Is there a gap in a qutrit chain with the moves 10 ↔ 20 and 21 ↔ 22?

Each site of an infinite chain has the states |0⟩, |1⟩, |2⟩, and H = Σhᵢ, where hᵢ acts on 2 consecutive sites as P₁ + P₂ + P₃, with orthogonal projectors on
P₁: 2|10⟩ − 3|20⟩
P₂: |21⟩ − 3|22⟩
P₃: the span of |01⟩, |11⟩, |12⟩
Bound Δ, the infimum of the positive spectrum over all finite defects and domain walls between zero-energy states.

All bounds are rounded outwards (lower ones down, upper ones up). The percentage width comes from the printed bounds.

The moves conserve the count N(1) + N(2). Up to period 3, the repeating pattern on which no term acts is 0.

Upper bounds. H maps a finite defect in such patterns only to other shapes and positions of it, and any positive level among these is at least Δ. A search of hundreds of defects for low levels gave these examples:
- …000 11 000… and …000 12 000… form a closed class, which stays in place. On it 13H = [[30,−6], [−6,35]]. Here the lowest level is 2.
- …000 1 000… and …000 2 000… form a closed class, which stays in place. On it 13H = [[17,−6], [−6,9]]. Here the lowest level is (13 − 2√13)/13 ≤ 0.4453.
- …000 21 000… and …000 22 000… form a closed class, which stays in place. On it 130H = [[53,−99], [−99,207]]. Here the lowest level is (130 − 11√130)/130 ≤ 0.0352362.

On 3 sites, h₁+h₂ splits the strings on which it acts into connected classes:
001: 1
010 020: [[17,−6], [−6,9]]/13, characteristic polynomial 13x² − 26x + 9, eigenvalues (13 − 2√13)/13, (13 + 2√13)/13
011 (and 3 more with this spectrum): 2
021 022 (and 2 more with this spectrum): [[1,−3], [−3,9]]/10, eigenvalues 0, 1
101 201 (and 2 more with this spectrum): [[17,−6], [−6,22]]/13, eigenvalues 1, 2
210 220: [[53,−99], [−99,207]]/130, characteristic polynomial 130x² − 260x + 9, eigenvalues 0.0352, 1.96
211 212 221 222: [[11,0,−3,0], [0,11,0,−3], [−3,0,10,−3], [0,−3,−3,18]]/10, characteristic polynomial (x − 1)(x − 2)(10x² − 20x + 9), eigenvalues (10 − √10)/10, 1, (10 + √10)/10, 2

A short certificate, checked exactly, is M = {h₁,h₂} + ΣᵢΣ_P aᵢ(P) Pᵢ ≥ 0, where h = ΣP:
projector | a₁, a₂ | 1 − Σa
P₁ | 0.001, 0.965 | 0.034
P₂ | 0.965, 0.001 | 0.034
P₃ | 0.6, 0.366 | 0.034
The anticommutators have total weight 1 at distance 1, as in H², and farther terms commute and have products ≥ 0. So the translates of M add up to at most H² − 0.034H, and Δ ≥ 0.034. On each class of connected states on which a term acts, M is
001: 183/500
010 020: [[3932,−2358], [−2358,1737]]/2600, eigenvalues 0.0898, 2.09
011 (and 3 more with this spectrum): 1483/500
021 022 (and 2 more with this spectrum): [[1,−3], [−3,9]]/10000, eigenvalues 0, 1/1000
101 201: eigenvalues 183/500, 2.37
110 120: [[3932,−3558], [−3558,6897]]/2600, eigenvalues 3/5, 713/200
121 122: eigenvalues 3/5, 2.60
210 220: eigenvalues 8.32×10⁻⁶, 3.79
211 212 221 222: [[6625,0,−6195,900], [0,6625,900,−8595], [−6195,900,10486,−5403], [900,−8595,−5403,24894]]/10000, eigenvalues 0.167, 0.325, 1.36, 3.01

Lower bounds. Let εₘ be the least nonzero level of m consecutive terms with open ends. Terms more than 1 apart commute, so their products are ≥ 0, and ‖h‖ ≤ 1. Squaring the block and adding its translates, as Knabe did, then gives Δ ≥ (mεₘ − 1)/(m − 1), which no length below makes positive. More flexibly, a semidefinite program makes Σᵢⱼhᵢhⱼ/(m − |i − j|) − γΣhᵢ/m + Y⊗1 − 1⊗Y ≥ 0 on the block, where Y acts on the excited states of m − 1 terms, within each class of strings that they connect. Over all translates Y cancels and only distant products are missing, so H² ≥ γH and Δ ≥ γ.
m | largest matrix | εₘ ≥ | in the class of | unknowns in Y | γ | seconds
2 | 4 | 0.0352 | 210 | 5 | 0.0352361 | 0.03
3 | 8 | 0.0352 | 0210 | – | not run | 0.01
4 | 16 | 0.0352 | 00210 | – | not run | 0.04
5 | 32 | 0.0352 | 000210 | – | not run | 0.09
6 | 64 | 0.0352 | 0000210 | – | not run | 0.2
7 | 128 | 0.0352 | 00000210 | – | not run | 0.6

What mattered at m = 2. Each version of that inequality is limited by a worst block state (uncertified), whose products at distance 0, 1, … add up to about the best γ, in units of its energy.
version | % of its energy in the leading parts of h | products by distance | γ
Y = 0 | P₁: 50, P₂: 50 | 1.000, −1.930 | none
full | P₁: 50, P₂: 50 | 1.0000, −0.9648 | 0.0352361

So 0.0352361 ≤ Δ ≤ 0.0352362, a width of under 0.001% of the upper bound.